Low levels of the soft-core Coulomb potential in two dimensions, bounded by tangent power laws

In the continuum in two dimensions, H = −½∇² + V(r) in atomic units, with V(r) = −1/√(r² + 4). A level (n,ℓ) has n radial nodes and angular momentum ℓ. Bound (0,0), (0,1), (0,2), (1,1), (0,3), (2,0), (1,2), (1,3) and (3,0), with errors relative to each level's binding energy.

Bounds are rounded outwards (lower ones down, upper ones up). Errors and gaps come from the printed numbers.

Here V′ = r/(4 + r²)^(3/2) is positive, and V″ = −2(r² − 2)/(4 + r²)^(5/2). If V is a convex function of h(r), each tangent c + a h lies below V and bounds every level from below, by min–max. Concavity gives upper bounds. Any contact radius t is valid. The tables round the best t, and give the tangent's a and c, the level in the potential a h, and the bound that results. Errors are measured from the middle of the node count's intervals, in the last table.

For h = −1/r, rV″ + 2V′ = 12r/(4 + r²)^(5/2) is positive, so V is convex in h. Then a = t³/(4 + t²)^(3/2) and c = −4/(4 + t²)^(3/2). The Coulomb levels give E ≥ c − 0.5a²/N², with N = n + ℓ + 0.5. This is best where t³V′ = t⁴/(4 + t²)^(3/2) equals N².
level | N | t | a | c | level of a h | lower | error
(0,0) | 0.5 | 1.37 | 0.18048 | −0.2808 | −0.0651 | −0.346 | 28%
(0,1) | 1.5 | 3.5 | 0.6545 | −0.0611 | −0.0952 | −0.157 | 15%
(0,2) | 2.5 | 7 | 0.88896 | −0.01037 | −0.06322 | −0.0736 | 4.6%
(1,1) | 2.5 | 7 | 0.88896 | −0.01037 | −0.06322 | −0.0736 | 22%
(0,3) | 3.5 | 12.7 | 0.96392 | −0.001882 | −0.037924 | −0.03981 | 1.3%
(2,0) | 2.5 | 7 | 0.88896 | −0.01037 | −0.06322 | −0.0736 | 57%
(1,2) | 3.5 | 12.7 | 0.96392 | −0.001882 | −0.037924 | −0.0399 | 6.8%
(1,3) | 4.5 | 21 | 0.986547 | −0.000426 | −0.024031 | −0.02446 | 2.0%
(3,0) | 3.5 | 12.7 | 0.96392 | −0.001882 | −0.037924 | −0.0399 | 45%

For h = r², rV″ − V′ = −3r³/(4 + r²)^(5/2) is negative, so V is concave in h. Then a = 0.5/(4 + t²)^(3/2) and c = −0.5(8 + 3t²)/(4 + t²)^(3/2). The oscillator gives E ≤ c + M√(0.5a), with M = 4n + 2ℓ + 2. This is best where t³V′ = t⁴/(4 + t²)^(3/2) equals 0.25M².
level | M | t | a | c | level of a h | upper | error
(0,0) | 2 | 2.3 | 0.01766 | −0.4215 | 0.1879 | −0.233 | 14%
(0,1) | 4 | 5 | 0.003202 | −0.2657 | 0.1600 | −0.105 | 23%
(0,2) | 6 | 9.6 | 0.00053025 | −0.15084 | 0.09770 | −0.0531 | 25%
(1,1) | 8 | 16.4 | 0.00011087 | −0.09035 | 0.05956 | −0.0307 | 49%
(0,3) | 8 | 16.4 | 0.00011087 | −0.09035 | 0.05956 | −0.0307 | 22%
(2,0) | 10 | 25 | 0.00003170 | −0.05968 | 0.03981 | −0.0198 | 58%
(1,2) | 10 | 25 | 0.00003170 | −0.05968 | 0.03981 | −0.0198 | 47%
(1,3) | 12 | 36 | 0.000010667 | −0.04156 | 0.02771 | −0.0138 | 42%
(3,0) | 14 | 49 | 4.239×10⁻⁶ | −0.03057 | 0.02038 | −0.0101 | 63%

A validated node count gives the true levels. They are shown with the gap between the best bounds above, the uncertified mean radius, and the local power 1 + rV″/V′ there:
level | E between | envelope gap | ⟨r⟩ | power
(0,0) | −0.2697 and −0.2696 | 42% | 2.31 | 0.29
(0,1) | −0.1371 and −0.1370 | 38% | 4.78 | −0.55
(0,2) | −0.07034 and −0.07033 | 29% | 8.69 | −0.85
(1,1) | −0.06028 and −0.06027 | 71% | 11.9 | −0.92
(0,3) | −0.039301 and −0.039300 | 23% | 14.7 | −0.95
(2,0) | −0.04684 and −0.04683 | 115% | 15.9 | −0.95
(1,2) | −0.03735 and −0.03734 | 54% | 18.1 | −0.96
(1,3) | −0.023986 and −0.023985 | 44% | 26.9 | −0.98
(3,0) | −0.02759 and −0.02758 | 108% | 27.1 | −0.98

Of the eight steps between these levels in order of energy, the envelopes prove (0,0) < (0,1) and (0,1) < (0,2).